Li₃H⁸⁺ as a chain of two pairs: a lower bound from the local energy of a Jastrow function, built term by term from a shortlist

Two electrons move around these fixed nuclei, with positions (x, y, z) in bohr:
  1: charge 1 at (0, 0, −1.844)
  2: charge 3 at (0, 0, −1.044)
  3: charge 3 at (0, 0, 0.156)
  4: charge 3 at (0, 0, 0.956)
E is the ground-state energy. In atomic units, without the constant repulsion between the nuclei, H = −∇²/2 + V, where ∇ acts on the coordinates of both electrons, u is the distance between them, and V is 1/u plus the sum over electrons and nuclei of −(charge)/(distance). Write Δ for ∇².
A variational calculation with many Gaussians gives −21.650, a little above E (computed). The task is to prove a lower bound without a basis set.

Terms that are alike share a coefficient, and are written as sums:
  Σ is over all the nuclei
  Σ_A is over nucleus 1
  Σ_B is over nucleus 2
  Σ_C is over nucleus 3
  Σ_D is over nucleus 4
  Σ_K is over the pair (1, 2), 0.80 apart
  Σ_M is over the pair (2, 3), 1.2 apart
Inside a sum, a is an electron's distance from the first nucleus and b from the second. So |∇a| = 1 and Δa = 2/a, and c = ∇a·∇b is the cosine of the angle between the directions to the two nuclei. Also r² = x² + y² + z². A term for one electron stands for its sum over both.
Terms for both electrons depend on u and, inside a sum, on the electrons' distances a₁ and a₂ from the nucleus, on Hylleraas's coordinates s = a₁ + a₂ and t = a₁ − a₂, and on the scalar product h of their positions measured from it. In those terms p = a₁a₂, and c is instead h/p, the cosine of the angle between the electrons. Then
  |∇s|² = 2, |∇t|² = 2, |∇u|² = 2, |∇h|² = (s² + t²)/2, ∇s·∇t = 0, ∇s·∇u = s(1 − c)/u, ∇s·∇h = sc, ∇t·∇u = t(1 + c)/u, ∇t·∇h = −tc, ∇u·∇h = −u, Δs = 2s/p, Δt = −2t/p, Δu = 4/u, Δh = 0.

The local energy of φ = exp(−S) is
  W = Hφ/φ = V + ΔS/2 − |∇S|²/2.
For any state ψ, integration by parts gives ⟨ψ|H − W|ψ⟩ = ∫|∇ψ − ψ∇φ/φ|²/2 ≥ 0, so E ≥ inf W (Barta's inequality). Here S must be finite inside the region. It may have cusps, but no kink across a surface, which would add a delta function to W. W is concave in the coefficients of S, so optimizing them is a convex problem with one constraint for each configuration, and only a few constraints are active. Adding a multiple of f to S changes W at the rate Δf/2 − ∇S·∇f. It can raise the best bound by at most its coefficient times the sum of these rates, weighted by the active constraints' Lagrange multipliers. Limits are for ε → 0⁺. Where W diverges, the constraint is that its leading coefficient is not negative, and the rates are those of that coefficient. The rates use the printed coefficients. Multipliers and optimized values are only computed. The multipliers add up to 1, apart from those where W diverges, and negligible ones are left out. “Proved” means that W ≥ the bound was verified for all configurations by interval arithmetic on boxes, with 1/r as a coordinate far away, and with each pole bounded through its coefficient. In six dimensions that is costly, so only the last S is proved. To keep it affordable, the optimization holds the coefficient of each pole at a nucleus above 0.036, and that of 1/u above 0.15. The proved bound is rounded down, and the gaps and the final percentage come from the printed energies.

Start with S = α Σ_A(a) + β Σ_B(a) + γ Σ_C(a) + δ Σ_D(a), a product of orbitals on all the nuclei. W's poles at the nuclei must not be negative, so α ≥ 1, β ≥ 3, γ ≥ 3 and δ ≥ 3. But far away all the ∇a are parallel, so |∇S|² tends to at least 200, and the best bound is only −100. S needs each cusp only near its own nucleus.

The first new term comes from a scan of logarithms and reciprocals of sums over the nuclei, with constants sized from the charges and the variational calculation. Every candidate in turn is added, with all the coefficients roughly optimized, and one is picked by how much of the gap to the computed E it closes, with a penalty for its length. The other candidates shown are sampled afterwards, favouring those that gain, but leaving out any that beat it or nearly tie.

Round 1. About 220 candidates are tried for a term ηf, including these:
  f = ln(Σ(exp(−4a))), for which, with m for the sum, ∇m = Σ((−4 exp(−4a))∇a), Δm = Σ((16 − 8/a) exp(−4a)) and Δf = Δm/m − |∇m|²/m².
  f = ln(Σ(exp(−6a))), for which, with m for the sum, ∇m = Σ((−6 exp(−6a))∇a), Δm = Σ((36 − 12/a) exp(−6a)) and Δf = Δm/m − |∇m|²/m².
  f = ln(Σ_A(exp(−2.5a)) + Σ_B(exp(−2.5a)) + 1.5 Σ_C(exp(−2.5a)) + Σ_D(exp(−2.5a))).
  f = ln(Σ(1/(2 + a)⁴)), for which, with m for the sum, ∇m = Σ((−4/(2 + a)⁵)∇a), Δm = Σ(20/(2 + a)⁶ − 8/(a(2 + a)⁵)) and Δf = Δm/m − |∇m|²/m².
With all the coefficients optimized again:
  f | best η | bound
  ln(Σ(exp(−4a))) | −0.74 | −24.7
  ln(Σ(exp(−6a))) | −0.44 | −28.1
  ln(Σ_A(exp(−2.5a)) + Σ_B(exp(−2.5a)) + 1.5 Σ_C(exp(−2.5a)) + Σ_D(exp(−2.5a))) | −1.4 | −22.8
  ln(Σ(1/(2 + a)⁴)) | −2.5 | −24.6
Keep ln(Σ_A(exp(−2.5a)) + Σ_B(exp(−2.5a)) + 1.5 Σ_C(exp(−2.5a)) + Σ_D(exp(−2.5a))), so that S = α Σ_A(a) + β Σ_B(a) + γ Σ_C(a) + δ Σ_D(a) + η ln(Σ_A(exp(−2.5a)) + Σ_B(exp(−2.5a)) + 1.5 Σ_C(exp(−2.5a)) + Σ_D(exp(−2.5a))).
Refined further, the optimum has η ≈ −1.4, δ ≈ 0.338, γ ≈ −0.0614, β ≈ 0.271 and α ≈ −0.0153, and before rounding gives inf W ≈ −22.86 (computed), which leaves a gap of 1.2 to the computed E.
At the optimum, the active constraints are:
  (1) electron 1 at (0.47, 0, 0.2), 0.47 from nucleus 3; electron 2 at (−0.35, 0, 0.59), 0.51 from nucleus 4; u ≈ 0.91: multiplier 0.87
  (2) electron 1 at (0, 0, −1.18), 0.14 from nucleus 2; electron 2 at (0.12, 0, 0.55), 0.41 from nucleus 3; u ≈ 1.7: multiplier 0.13
  (3) electron 1 at (ε, 0, 0.156), on nucleus 3; electron 2 at (2.13, 0, 2.8), 2.8 from nucleus 4; u ≈ 3.4: εW → γ − 2.22η − 3 (to three digits), multiplier 1.2

Later terms often gain nothing until others are there, so a larger search, which is not shown, first makes a shortlist. From about 360 simple terms, sized in the same way, it adds many to S, picking each to reduce the mean square of W's shortfall below a goal near the computed E. It then drops the least useful of them until nine are left, and repeats the adding and dropping twice more.
The later rounds go back to the S of round 1, and only decide in what order to add these terms, and when to stop. Each optimizes roughly with every unused one, then fully with the three that look best, and keeps the best of those. Their pairs are tried too, and the best pair is kept instead if it does clearly better and none of the three gains much alone. Only then are the pairs shown, without near-ties. A few other terms are drawn at random for comparison. They are never kept, and are left out if they nearly tie with the best of the three, or beat it.

Round 2. The shortlist has nine candidates for a term ζf, and these look best:
  f = Σ(u/(2 + s)²), Δf = Σ(4/(u(2 + s)²) − 4s(1 − c)/(u(2 + s)³) − 4su/(p(2 + s)³) + 12u/(2 + s)⁴).
  f = Σ(h/(0.3 + s)²), Δf = Σ(−4hs/(p(0.3 + s)³) − 4sc/(0.3 + s)³ + 12h/(0.3 + s)⁴).
  f = Σ_K((a − b)³), Δf = Σ_K(−6a²/b + 30a + 6b²/a − 30b − 12ac + 12bc).
Others, for comparison:
  f = ln(Σ_A(exp(−6a)) + Σ_B(exp(−6a)) + 0.7 Σ_C(exp(−6a)) + Σ_D(exp(−6a))).
  f = Σ_A(u/(2 + s)²), Δf = Σ_A(4/(u(2 + s)²) − 4s(1 − c)/(u(2 + s)³) − 4su/(p(2 + s)³) + 12u/(2 + s)⁴).
  f = Σ_M(ln(0.05 + (a − b)²)), Δf = Σ_M(4(a − b)/(a(0.05 + (a − b)²)) − 4(a − b)/(b(0.05 + (a − b)²)) + 4(1 − c)/(0.05 + (a − b)²) + 8(a − b)²(c − 1)/(0.05 + (a − b)²)²).
  f = ln(Σ_A(exp(−2.5a)) + Σ_B(exp(−2.5a)) + Σ_C(exp(−2.5a)) + 0.2 Σ_D(exp(−2.5a))).
With all the coefficients optimized again:
  f | rates at (1), (2), (3) | weighted sum | best ζ | bound
  Σ(u/(2 + s)²) | −0.82, −0.92, −0.043 | −0.88 | −0.39 | −22.60
  Σ(h/(0.3 + s)²) | 2.5, 2.2, 0 | 2.5 | 0.10 | −22.66
  Σ_K((a − b)³) | 0.26, 5.6, 0 | 0.95 | 0.20 | −22.75
  ln(Σ_A(exp(−6a)) + Σ_B(exp(−6a)) + 0.7 Σ_C(exp(−6a)) + Σ_D(exp(−6a))) | 15, −22, −5.9 | 3.1 | 0.011 | −22.84
  Σ_A(u/(2 + s)²) | −0.071, −0.18, 0 | −0.085 | −1.7 | −22.72
  Σ_M(ln(0.05 + (a − b)²)) | −0.050, −13, −1.6 | −3.7 | −0.0044 | −22.85
  ln(Σ_A(exp(−2.5a)) + Σ_B(exp(−2.5a)) + Σ_C(exp(−2.5a)) + 0.2 Σ_D(exp(−2.5a))) | 4.2, −11, −2.3 | −0.54 | −0.18 | −22.80
Keep Σ(u/(2 + s)²), so that S = α Σ_A(a) + β Σ_B(a) + γ Σ_C(a) + δ Σ_D(a) + η ln(Σ_A(exp(−2.5a)) + Σ_B(exp(−2.5a)) + 1.5 Σ_C(exp(−2.5a)) + Σ_D(exp(−2.5a))) + ζ Σ(u/(2 + s)²).
Refined further, the optimum has ζ ≈ −0.385, η ≈ −1.38, δ ≈ 0.41, γ ≈ −0.026, β ≈ 0.268 and α ≈ 0.0462, and before rounding gives inf W ≈ −22.61 (computed), which leaves a gap of 0.96.
At the optimum, the active constraints are:
  (1) electron 1 at (0.25, 0, −1.1), 0.26 from nucleus 2; electron 2 at (0.35, 0, 0.55), 0.53 from nucleus 3; u ≈ 1.7: multiplier 0.84
  (2) electron 1 at (0.52, 0, 0.44), 0.59 from nucleus 3; electron 2 at (−0.52, 0, 0.44), 0.59 from nucleus 3; u ≈ 1.0: multiplier 0.09
  (3) electron 1 at (0.27, 0, 0.21), 0.28 from nucleus 3; electron 2 at (0.46, 0, 0.99), 0.46 from nucleus 4; u ≈ 0.80: multiplier 0.07
  (4) electron 1 at (ε, 0, 0.156), on nucleus 3; electron 2 at (0.9/ε, 0, 0.4/ε), far away: εW → γ − 2.22η − 3 (to three digits), multiplier 0.79

Round 3. The shortlist has eight candidates for a term κf, and these look best:
  f = Σ_K((a − b)³).
  f = Σ_K(ln(0.5 + (a − b)²)), Δf = Σ_K(4(a − b)/(a(0.5 + (a − b)²)) − 4(a − b)/(b(0.5 + (a − b)²)) + 4(1 − c)/(0.5 + (a − b)²) + 8(a − b)²(c − 1)/(0.5 + (a − b)²)²).
  f = Σ(h/(0.3 + s)²).
Others, for comparison:
  f = Σ_A(u/(2 + s)), Δf = Σ_A(4/(u(2 + s)) − 2s(1 − c)/(u(2 + s)²) − 2su/(p(2 + s)²) + 4u/(2 + s)³).
  f = ln(Σ_A(exp(−3a)) + 5 Σ_B(exp(−3a)) + Σ_C(exp(−3a)) + Σ_D(exp(−3a))).
  f = ln(Σ_A(exp(−1.5a)) + Σ_B(exp(−1.5a)) + 0.7 Σ_C(exp(−1.5a)) + Σ_D(exp(−1.5a))).
  f = ln(Σ_A(exp(−2.5a)) + Σ_B(exp(−2.5a)) + 0.1 Σ_C(exp(−2.5a)) + Σ_D(exp(−2.5a))).
With all the coefficients optimized again:
  f | rates at (1), (2), (3), (4) | weighted sum | best κ | bound
  Σ_K((a − b)³) | 2.8, 0.45, 0.036, 0 | 2.4 | 0.19 | −22.48
  Σ_K(ln(0.5 + (a − b)²)) | 0.65, 0.31, 0.0083, 0 | 0.57 | 0.63 | −22.51
  Σ(h/(0.3 + s)²) | −0.65, 2.8, −2.1, 0 | −0.44 | −0.16 | −22.54
  Σ_A(u/(2 + s)) | 0.026, −0.60, 0.23, 0 | −0.016 | no gain (meaning under about 1% of what is left to gain)
  ln(Σ_A(exp(−3a)) + 5 Σ_B(exp(−3a)) + Σ_C(exp(−3a)) + Σ_D(exp(−3a))) | 0.30, 9.4, 5.5, −2.4 | −0.41 | no gain
  ln(Σ_A(exp(−1.5a)) + Σ_B(exp(−1.5a)) + 0.7 Σ_C(exp(−1.5a)) + Σ_D(exp(−1.5a))) | 0.062, 3.6, 2.5, −0.86 | −0.13 | −0.23 | −22.59
  ln(Σ_A(exp(−2.5a)) + Σ_B(exp(−2.5a)) + 0.1 Σ_C(exp(−2.5a)) + Σ_D(exp(−2.5a))) | −1.1, 5.4, 4.7, −0.86 | −0.79 | −0.045 | −22.59
Keep Σ_K((a − b)³), so that S = α Σ_A(a) + β Σ_B(a) + γ Σ_C(a) + δ Σ_D(a) + η ln(Σ_A(exp(−2.5a)) + Σ_B(exp(−2.5a)) + 1.5 Σ_C(exp(−2.5a)) + Σ_D(exp(−2.5a))) + ζ Σ(u/(2 + s)²) + κ Σ_K((a − b)³).
Refined further, the optimum has κ ≈ 0.19, ζ ≈ −0.348, η ≈ −1.33, δ ≈ 0.359, γ ≈ 0.0882, β ≈ 0.669 and α ≈ −0.389, and before rounding gives inf W ≈ −22.48 (computed), which leaves a gap of 0.83.
At the optimum, the active constraints are:
  (1) electron 1 at (0.25, 0, 0.75), 0.32 from nucleus 4; electron 2 at (0.5, 0, −0.09), 0.56 from nucleus 3; u ≈ 0.88: multiplier 0.44
  (2) electron 1 at (0.51, 0, 0.24), 0.52 from nucleus 3; electron 2 at (−0.38, 0, 0.6), 0.52 from nucleus 4; u ≈ 0.96: multiplier 0.25
  (3) electron 1 at (0.26, 0, 0.22), 0.27 from nucleus 3; electron 2 at (0.32, 0, 0.96), 0.32 from nucleus 4; u ≈ 0.74: multiplier 0.24
  (4) electron 1 at (0.09, 0, −1.27), 0.24 from nucleus 2; electron 2 at (0.26, 0, 0.55), 0.47 from nucleus 3; u ≈ 1.8: multiplier 0.07
  (5) electron 1 at (ε, 0, 0.156), on nucleus 3; electron 2 at (0.9/ε, 0, 0.4/ε), far away: εW → γ − 2.22η − 3 (to three digits), multiplier 0.98
  (6) electron 1 at (ε, 0, −1.044), on nucleus 2; electron 2 at (0.6/ε, 0, −0.8/ε), far away: εW → β − 2.05η − 1.92κ − 3 (to three digits), multiplier 0.29

Round 4. The shortlist has seven candidates for a term νf, and these look best:
  f = ln(Σ_A(exp(−4a)) + Σ_B(exp(−4a)) + Σ_C(exp(−4a)) + 0.2 Σ_D(exp(−4a))).
  f = Σ(h/(0.3 + s)²).
  f = Σ_K(1/(0.1 + ab)), Δf = Σ_K(−2a/(b(0.1 + ab)²) − 2b/(a(0.1 + ab)²) − 2c/(0.1 + ab)² + 2a²/(0.1 + ab)³ + 2b²/(0.1 + ab)³ + 4abc/(0.1 + ab)³).
Others, for comparison:
  f = ln(Σ_A(exp(−2.5a)) + 0.2 Σ_B(exp(−2.5a)) + Σ_C(exp(−2.5a)) + Σ_D(exp(−2.5a))).
  f = Σ_B(u/(0.3 + s)²), Δf = Σ_B(4/(u(0.3 + s)²) − 4s(1 − c)/(u(0.3 + s)³) − 4su/(p(0.3 + s)³) + 12u/(0.3 + s)⁴).
With all the coefficients optimized again:
  f | rates at (1), (2), (3), (4), (5), (6) | weighted sum | best ν | bound
  ln(Σ_A(exp(−4a)) + Σ_B(exp(−4a)) + Σ_C(exp(−4a)) + 0.2 Σ_D(exp(−4a))) | 7.7, 9.1, 2.1, −1.7, −3.9, −3.8 | 1.1 | 0.066 | −22.455
  Σ(h/(0.3 + s)²) | −1.7, 2.6, −2.2, 1.4, 0, 0 | −0.53 | −0.13 | −22.449
  Σ_K(1/(0.1 + ab)) | 0.46, 0.79, 0.76, −3.8, 0, −80 | −23 | −0.0040 | −22.454
  ln(Σ_A(exp(−2.5a)) + 0.2 Σ_B(exp(−2.5a)) + Σ_C(exp(−2.5a)) + Σ_D(exp(−2.5a))) | 2.73, 5.05, 0.823, −4.26, −2.17, −1.28 | −0.13 | −0.081 | −22.475
  Σ_B(u/(0.3 + s)²) | 0.115, −0.238, 0.211, −0.675, 0, 0 | −0.0055 | no gain
Some pairs, as νf + τg:
  f | g | best ν, τ | bound
  Σ(h/(0.3 + s)²) | Σ_K(1/(0.1 + ab)) | −0.18, −0.0046 | −22.39
  Σ(h/(0.3 + s)²) | ln(Σ_A(exp(−4a)) + Σ_B(exp(−4a)) + Σ_C(exp(−4a)) + 0.2 Σ_D(exp(−4a))) | −0.14, 0.061 | −22.43
  Σ_K(1/(0.1 + ab)) | ln(Σ_A(exp(−4a)) + Σ_B(exp(−4a)) + Σ_C(exp(−4a)) + 0.2 Σ_D(exp(−4a))) | −0.0055, 0.094 | −22.41
Keep Σ(h/(0.3 + s)²) and Σ_K(1/(0.1 + ab)), so that S = α Σ_A(a) + β Σ_B(a) + γ Σ_C(a) + δ Σ_D(a) + η ln(Σ_A(exp(−2.5a)) + Σ_B(exp(−2.5a)) + 1.5 Σ_C(exp(−2.5a)) + Σ_D(exp(−2.5a))) + ζ Σ(u/(2 + s)²) + κ Σ_K((a − b)³) + ν Σ(h/(0.3 + s)²) + τ Σ_K(1/(0.1 + ab)).
Refined further, the optimum has τ ≈ −0.00504, ν ≈ −0.175, κ ≈ 0.286, ζ ≈ −0.992, η ≈ −1.29, δ ≈ 0.394, γ ≈ 0.167, β ≈ 0.659 and α ≈ −0.436, and before rounding gives inf W ≈ −22.39 (computed), which leaves a gap of 0.74.
At the optimum, the active constraints are:
  (1) electron 1 at (0.3, 0, 0.18), 0.30 from nucleus 3; electron 2 at (0.28, 0, 0.81), 0.32 from nucleus 4; u ≈ 0.63: multiplier 0.488
  (2) electron 1 at (−0.33, 0, 0.75), 0.39 from nucleus 4; electron 2 at (0.33, 0, −0.08), 0.41 from nucleus 3; u ≈ 1.1: multiplier 0.31
  (3) electron 1 at (−0.05, 0, 1.18), 0.23 from nucleus 4; electron 2 at (0.34, 0, 0.01), 0.37 from nucleus 3; u ≈ 1.2: multiplier 0.18
  (4) electron 1 at (−0.06, 0, −1.29), 0.25 from nucleus 2; electron 2 at (0.32, 0, 0.6), 0.48 from nucleus 4; u ≈ 1.9: multiplier 0.02
  (5) electron 1 at (0, 0, −0.94), 0.10 from nucleus 2; electron 2 at (0, 0, −0.09), 0.25 from nucleus 3; u ≈ 0.85: multiplier 0.002
  (6) electron 1 at (ε, 0, 0.156), on nucleus 3; electron 2 at (0.9/ε, 0, 0.4/ε), far away: εW → γ − 2.22η − 3 (to three digits), multiplier 0.72

Round 5. The shortlist has five candidates for a term ξf, and these look best:
  f = Σ_M(a/(0.1 + b)), Δf = Σ_M(2/(a(0.1 + b)) − 2a/(b(0.1 + b)²) − 2c/(0.1 + b)² + 2a/(0.1 + b)³).
  f = ln(Σ_A(exp(−4a)) + Σ_B(exp(−4a)) + Σ_C(exp(−4a)) + 0.2 Σ_D(exp(−4a))).
  f = Σ(t²/(0.5 + u)²), Δf = Σ(4/(0.5 + u)² − 4t²/(p(0.5 + u)²) − 8t²(2 + c)/(u(0.5 + u)³) + 12t²/(0.5 + u)⁴).
Others, for comparison:
  f = Σ_A(t²/(2 + s + u)), Δf = Σ_A(4/(2 + s + u) − 4t²/(p(2 + s + u)) − 4t²(2 + c)/(u(2 + s + u)²) − 2st²/(p(2 + s + u)²) + 4st²(1 − c)/(u(2 + s + u)³) + 8t²/(2 + s + u)³).
  f = Σ_D(ln(0.5 + a²)), Δf = Σ_D(6/(0.5 + a²) − 4a²/(0.5 + a²)²).
  f = ln(0.7 Σ_A(exp(−4a)) + Σ_B(exp(−4a)) + Σ_C(exp(−4a)) + Σ_D(exp(−4a))).
With all the coefficients optimized again:
  f | rates at (1), (2), (3), (4), (5), (6) | weighted sum | best ξ | bound
  Σ_M(a/(0.1 + b)) | 18, 16, 19, 4.0, 42, −120 | −69 | −0.00051 | −22.366
  ln(Σ_A(exp(−4a)) + Σ_B(exp(−4a)) + Σ_C(exp(−4a)) + 0.2 Σ_D(exp(−4a))) | 2.2, 6.4, 3.3, 0.50, −29, −3.9 | 0.80 | 0.083 | −22.347
  Σ(t²/(0.5 + u)²) | −5.0, 1.4, −1.1, −1.5, −11, 0 | −2.3 | −0.031 | −22.346
  Σ_A(t²/(2 + s + u)) | 0.19, −0.16, −1.0, −2.6, 1.6, 0 | −0.19 | −0.088 | −22.377
  Σ_D(ln(0.5 + a²)) | 1.9, −0.51, 0.085, −0.37, −0.37, 0 | 0.78 | 0.039 | −22.361
  ln(0.7 Σ_A(exp(−4a)) + Σ_B(exp(−4a)) + Σ_C(exp(−4a)) + Σ_D(exp(−4a))) | 0.31, 4.8, 1.8, 0.55, −29, −3.8 | −0.82 | −0.030 | −22.373
Some pairs, as ξf + θg:
  f | g | best ξ, θ | bound
  ln(Σ_A(exp(−4a)) + Σ_B(exp(−4a)) + Σ_C(exp(−4a)) + 0.2 Σ_D(exp(−4a))) | Σ_M(a/(0.1 + b)) | 0.071, −0.00027 | −22.34
  Σ(t²/(0.5 + u)²) | Σ_M(a/(0.1 + b)) | −0.035, −0.00090 | −22.30
Keep Σ(t²/(0.5 + u)²) and Σ_M(a/(0.1 + b)), so that S = α Σ_A(a) + β Σ_B(a) + γ Σ_C(a) + δ Σ_D(a) + η ln(Σ_A(exp(−2.5a)) + Σ_B(exp(−2.5a)) + 1.5 Σ_C(exp(−2.5a)) + Σ_D(exp(−2.5a))) + ζ Σ(u/(2 + s)²) + κ Σ_K((a − b)³) + ν Σ(h/(0.3 + s)²) + τ Σ_K(1/(0.1 + ab)) + ξ Σ(t²/(0.5 + u)²) + θ Σ_M(a/(0.1 + b)).
Refined further, the optimum has θ ≈ −0.000911, ξ ≈ −0.0357, τ ≈ −0.0064, ν ≈ −0.144, κ ≈ 0.241, ζ ≈ −1.05, η ≈ −1.26, δ ≈ 0.484, γ ≈ 0.124, β ≈ 0.621 and α ≈ −0.333, and before rounding gives inf W ≈ −22.3 (computed), which leaves a gap of 0.65.
At the optimum, the active constraints with the largest multipliers, apart from those where W diverges, are:
  (1) electron 1 at (0.155, 0.225, 0.21), 0.28 from nucleus 3; electron 2 at (0.317, 0, 0.808), 0.35 from nucleus 4; u ≈ 0.66: multiplier 0.49
  (2) electron 1 at (0.31, 0.01, 0.14), 0.31 from nucleus 3; electron 2 at (−0.37, 0, 0.85), 0.38 from nucleus 4; u ≈ 0.98: multiplier 0.35
  (3) electron 1 at (0.09, 0, −1.26), 0.23 from nucleus 2; electron 2 at (−0.01, 0, 1.2), 0.24 from nucleus 4; u ≈ 2.5: multiplier 0.09
  (4) electron 1 at (0, 0, −0.91), 0.13 from nucleus 2; electron 2 at (0, 0, −0.01), 0.17 from nucleus 3; u ≈ 0.90: multiplier 0.04

Round 6. The shortlist has three candidates for a term ωf:
  f = Σ_K(ln(0.5 + (a − b)²)).
  f = ln(Σ_A(exp(−2.5a)) + 1.5 Σ_B(exp(−2.5a)) + Σ_C(exp(−2.5a)) + Σ_D(exp(−2.5a))).
  f = ln(Σ_A(exp(−4a)) + Σ_B(exp(−4a)) + Σ_C(exp(−4a)) + 0.2 Σ_D(exp(−4a))).
Others, for comparison:
  f = Σ_A(1/(1 + s)), Δf = Σ_A(4/(1 + s)³ − 2s/(p(1 + s)²)).
  f = Σ_A(u/(1 + s)), Δf = Σ_A(4/(u(1 + s)) − 2s(1 − c)/(u(1 + s)²) − 2su/(p(1 + s)²) + 4u/(1 + s)³).
With all the coefficients optimized again:
  f | best ω | bound
  Σ_K(ln(0.5 + (a − b)²)) | 0.35 | −22.25
  ln(Σ_A(exp(−2.5a)) + 1.5 Σ_B(exp(−2.5a)) + Σ_C(exp(−2.5a)) + Σ_D(exp(−2.5a))) | 0.32 | −22.26
  ln(Σ_A(exp(−4a)) + Σ_B(exp(−4a)) + Σ_C(exp(−4a)) + 0.2 Σ_D(exp(−4a))) | 0.063 | −22.27
  Σ_A(1/(1 + s)) | no gain
  Σ_A(u/(1 + s)) | no gain
Some pairs, as ωf + σg:
  f | g | best ω, σ | bound
  Σ_K(ln(0.5 + (a − b)²)) | ln(Σ_A(exp(−4a)) + Σ_B(exp(−4a)) + Σ_C(exp(−4a)) + 0.2 Σ_D(exp(−4a))) | 0.36, 0.064 | −22.23
  ln(Σ_A(exp(−2.5a)) + 1.5 Σ_B(exp(−2.5a)) + Σ_C(exp(−2.5a)) + Σ_D(exp(−2.5a))) | ln(Σ_A(exp(−4a)) + Σ_B(exp(−4a)) + Σ_C(exp(−4a)) + 0.2 Σ_D(exp(−4a))) | 0.36, 0.077 | −22.23
  Σ_K(ln(0.5 + (a − b)²)) | ln(Σ_A(exp(−2.5a)) + 1.5 Σ_B(exp(−2.5a)) + Σ_C(exp(−2.5a)) + Σ_D(exp(−2.5a))) | 0.32, 0.27 | −22.22
Keep Σ_K(ln(0.5 + (a − b)²)) and ln(Σ_A(exp(−2.5a)) + 1.5 Σ_B(exp(−2.5a)) + Σ_C(exp(−2.5a)) + Σ_D(exp(−2.5a))), so that S = α Σ_A(a) + β Σ_B(a) + γ Σ_C(a) + δ Σ_D(a) + η ln(Σ_A(exp(−2.5a)) + Σ_B(exp(−2.5a)) + 1.5 Σ_C(exp(−2.5a)) + Σ_D(exp(−2.5a))) + ζ Σ(u/(2 + s)²) + κ Σ_K((a − b)³) + ν Σ(h/(0.3 + s)²) + τ Σ_K(1/(0.1 + ab)) + ξ Σ(t²/(0.5 + u)²) + θ Σ_M(a/(0.1 + b)) + ω Σ_K(ln(0.5 + (a − b)²)) + σ ln(Σ_A(exp(−2.5a)) + 1.5 Σ_B(exp(−2.5a)) + Σ_C(exp(−2.5a)) + Σ_D(exp(−2.5a))).
Refined further, the optimum has σ ≈ 0.274, ω ≈ 0.321, θ ≈ −0.00116, ξ ≈ −0.0381, τ ≈ −0.00335, ν ≈ −0.136, κ ≈ 0.329, ζ ≈ −1.02, η ≈ −1.51, δ ≈ 0.519, γ ≈ 0.111, β ≈ 1.35 and α ≈ −1.06, and before rounding gives inf W ≈ −22.22 (computed), which leaves a gap of 0.57.

Round 7. The shortlist has one candidate for a term λf:
  f = ln(Σ_A(exp(−4a)) + Σ_B(exp(−4a)) + Σ_C(exp(−4a)) + 0.2 Σ_D(exp(−4a))).
With all the coefficients optimized again:
  f | best λ | bound
  ln(Σ_A(exp(−4a)) + Σ_B(exp(−4a)) + Σ_C(exp(−4a)) + 0.2 Σ_D(exp(−4a))) | 0.11 | −22.15
Keep ln(Σ_A(exp(−4a)) + Σ_B(exp(−4a)) + Σ_C(exp(−4a)) + 0.2 Σ_D(exp(−4a))), so that S = α Σ_A(a) + β Σ_B(a) + γ Σ_C(a) + δ Σ_D(a) + η ln(Σ_A(exp(−2.5a)) + Σ_B(exp(−2.5a)) + 1.5 Σ_C(exp(−2.5a)) + Σ_D(exp(−2.5a))) + ζ Σ(u/(2 + s)²) + κ Σ_K((a − b)³) + ν Σ(h/(0.3 + s)²) + τ Σ_K(1/(0.1 + ab)) + ξ Σ(t²/(0.5 + u)²) + θ Σ_M(a/(0.1 + b)) + ω Σ_K(ln(0.5 + (a − b)²)) + σ ln(Σ_A(exp(−2.5a)) + 1.5 Σ_B(exp(−2.5a)) + Σ_C(exp(−2.5a)) + Σ_D(exp(−2.5a))) + λ ln(Σ_A(exp(−4a)) + Σ_B(exp(−4a)) + Σ_C(exp(−4a)) + 0.2 Σ_D(exp(−4a))).
Refined further, the optimum has λ ≈ 0.11, σ ≈ 0.449, ω ≈ 0.418, θ ≈ −0.000838, ξ ≈ −0.0342, τ ≈ −0.00231, ν ≈ −0.13, κ ≈ 0.268, ζ ≈ −0.977, η ≈ −1.9, δ ≈ 0.452, γ ≈ 0.0746, β ≈ 1.46 and α ≈ −1.2, and before rounding gives inf W ≈ −22.15 (computed), which leaves a gap of 0.50.

With the coefficients rounded one at a time, optimizing the rest again, and with room left for the interval arithmetic,
  S = −1.18 Σ_A(a) + 1.43 Σ_B(a) + 0.093 Σ_C(a) + 0.46 Σ_D(a) − 1.833 ln(Σ_A(exp(−2.5a)) + Σ_B(exp(−2.5a)) + 1.5 Σ_C(exp(−2.5a)) + Σ_D(exp(−2.5a))) − 1.04 Σ(u/(2 + s)²) + 0.28 Σ_K((a − b)³) − 0.14 Σ(h/(0.3 + s)²) − 0.003 Σ_K(1/(0.1 + ab)) − 0.04 Σ(t²/(0.5 + u)²) − 0.0008 Σ_M(a/(0.1 + b)) + 0.4 Σ_K(ln(0.5 + (a − b)²)) + 0.4 ln(Σ_A(exp(−2.5a)) + 1.5 Σ_B(exp(−2.5a)) + Σ_C(exp(−2.5a)) + Σ_D(exp(−2.5a))) + 0.1 ln(Σ_A(exp(−4a)) + Σ_B(exp(−4a)) + Σ_C(exp(−4a)) + 0.2 Σ_D(exp(−4a)))
is proved to give E ≥ −22.21. Without the electrons' repulsion the energy would be −23.27 (computed), so the bound recovers about 65% of what the repulsion adds.